Quantum bond vibrations in a C₁₄H₁₂ skeleton with two six-membered rings

In a Su–Schrieffer–Heeger model without Coulomb terms, 14 π electrons in all, each of spin ½, move on 14 carbon atoms, bonded along 1–2–3–4–5–6–7–8–9–10–11–12–3, 4–9, 10–13–14. The one-electron matrix h has −t on each of the 15 bonds, and each t is the coordinate of its own untruncated oscillator, with the potential (t − 1)²/κ and the quantum ω. In units of an unstrained bond's hopping, κ = 0.8 and ω = 0.05. Enclose the ground energy E, counted from the free oscillators' zero-point energy.

Bounds are rounded outwards (lower ones down, upper ones up), and both terms of a bond's energy are rounded so as to lower it. The tables' gaps come from the printed numbers.

At t = 1, det(x + h) = (x − 1)³(x + 1)³(x² − 2x − 1)(x² + 2x − 1)(x² − 3)². The occupied Hückel levels are −2.414, −1.732, −1.732, −1.000, −1.000, −1.000, −0.414, which before rounding give −18.585. A Lewis structure that doubles 1–2, 3–12, 4–9, 5–6, 7–8, 10–11, 13–14, at t = 1.8, gives E ≤ −7·2.8 = −19.6.

At any geometry the electrons' energy is at least −tr|X|, with X = h − μ, and tr|X| ≤ tr(A + XA⁻¹X)/2 for every matrix A > 0. That is quadratic in the t's, so H lies above a set of softened harmonic oscillators. For μ = 0 and a diagonal A, each atom adds −A/2. A bond gains −ct², with c the mean of 1/A on its two atoms, and its ground energy is −c/(1 − κc) + (ω/2)(√(1 − κc) − 1).
A = 2.3, as in McClelland's bound, gives E ≥ −14·1.15 − 15(0.6667 + 0.0049) = −26.174. Better, take A = 1.7 on the two atoms with one bond, 2.2 on the eight atoms with two bonds and 2.6 on the four atoms with three bonds:
two bonds of type 1–2: c = 195/374, 1 − κc = 109/187, energy −0.8945 − 0.006
four bonds of type 2–2: c = 5/11, 1 − κc = 7/11, energy −0.7143 − 0.0051
six bonds of type 2–3: c = 60/143, 1 − κc = 95/143, energy −0.6316 − 0.0047
three bonds of type 3–3: c = 5/13, 1 − κc = 9/13, energy −0.5556 − 0.0042
So E ≥ −(2·1.7 + 8·2.2 + 4·2.6)/2 − 2·0.9005 − 4·0.7194 − 6·0.6363 − 3·0.5598 = −25.8758.

From above, relaxing the bonds to t = 1 + κp, with p the bond order, moves the levels to −3.51, −2.63, −2.53, −1.69, −1.60, −1.46, −0.78, at an elastic cost of 4.927. From the unrounded levels, that determinant gives E ≤ −23.465, and mixing in states with one phonon and one electron–hole pair gives E ≤ −23.490 (30 ms). The unrounded levels' HOMO–LUMO gap goes from 0.828 to 1.565. The tables give upper minus lower bound relative to the upper bound's gain over Hückel, here 4.905. The choice A = |X|, with μ at the Fermi level, makes the inequality exact at one geometry. At the relaxed one its diagonal is 1.63, 2.08, 2.22, 2.29, 1.98, 2.03, 2.03, 1.98, 2.29, 2.22, 1.97, 1.97, 2.08, 1.63. The first two rows are worked above, and each later bound is a separate certificate with a full matrix A.
A | E ≥ | gap
a number | −26.174 | 55%
by number of bonds | −25.8758 | 49%
|X| with every t ≈ 1.49 | −24.048 | 11%
|X| at the relaxed geometry | −23.571 | 1.7%
optimized (7 ms) | −23.571 | 1.7%

At the relaxed geometry the comparison potential touches the true one and is convex, so for classical nuclei that geometry is the global minimum (to 10⁻⁶ in energy). The optimized A leaves frequencies of 0.61, 0.63, 0.64, 0.65, 0.67, 0.69, 0.70, 0.73, 0.74, 0.77, 0.79, 0.79, 0.80, 0.81, 0.83 times ω. Against the determinant it loses 0.106, 0.49% of that in the potential's minimum and 99.51% in zero-point energy, while the phonon admixture gains 0.025. Uncertified:
bonds | Hückel p | relaxed t | mean t in the lower bound
1–2, 13–14 | 0.89 | 1.75 | 1.74
2–3, 10–13 | 0.43 | 1.28 | 1.28
3–4, 9–10 | 0.50 | 1.40 | 1.40
3–12, 10–11 | 0.64 | 1.55 | 1.55
4–5, 8–9 | 0.57 | 1.44 | 1.44
4–9 | 0.53 | 1.45 | 1.44
5–6, 7–8 | 0.72 | 1.60 | 1.59
6–7 | 0.61 | 1.46 | 1.46
11–12 | 0.64 | 1.48 | 1.49

one change | range of relaxed t | E ≥, relaxed A | E ≥, optimized A | E ≤ | gap
ω = 0.03 | as above | −23.529 | −23.529 | −23.480 | 1.0%
ω = 0.3 | as above | −24.094 | −24.077 | −23.597 | 9.6%
ω = 0.5 | as above | −24.513 | −24.467 | −23.671 | 16%
ω = 1 | as above | −25.559 | −25.395 | −23.819 | 30%
κ = 0.1 | 1.04 to 1.09 | −19.207 | −19.207 | −19.194 | 2.1%
κ = 0.2 | 1.08 to 1.18 | −19.829 | −19.829 | −19.804 | 2.1%
κ = 0.3 | 1.12 to 1.27 | −20.451 | −20.451 | −20.415 | 2.0%
κ = 1.2 | 1.38 to 2.14 | −26.080 | −26.079 | −25.970 | 1.5%
κ = 1.5 | 1.44 to 2.43 | −27.970 | −27.969 | −27.842 | 1.4%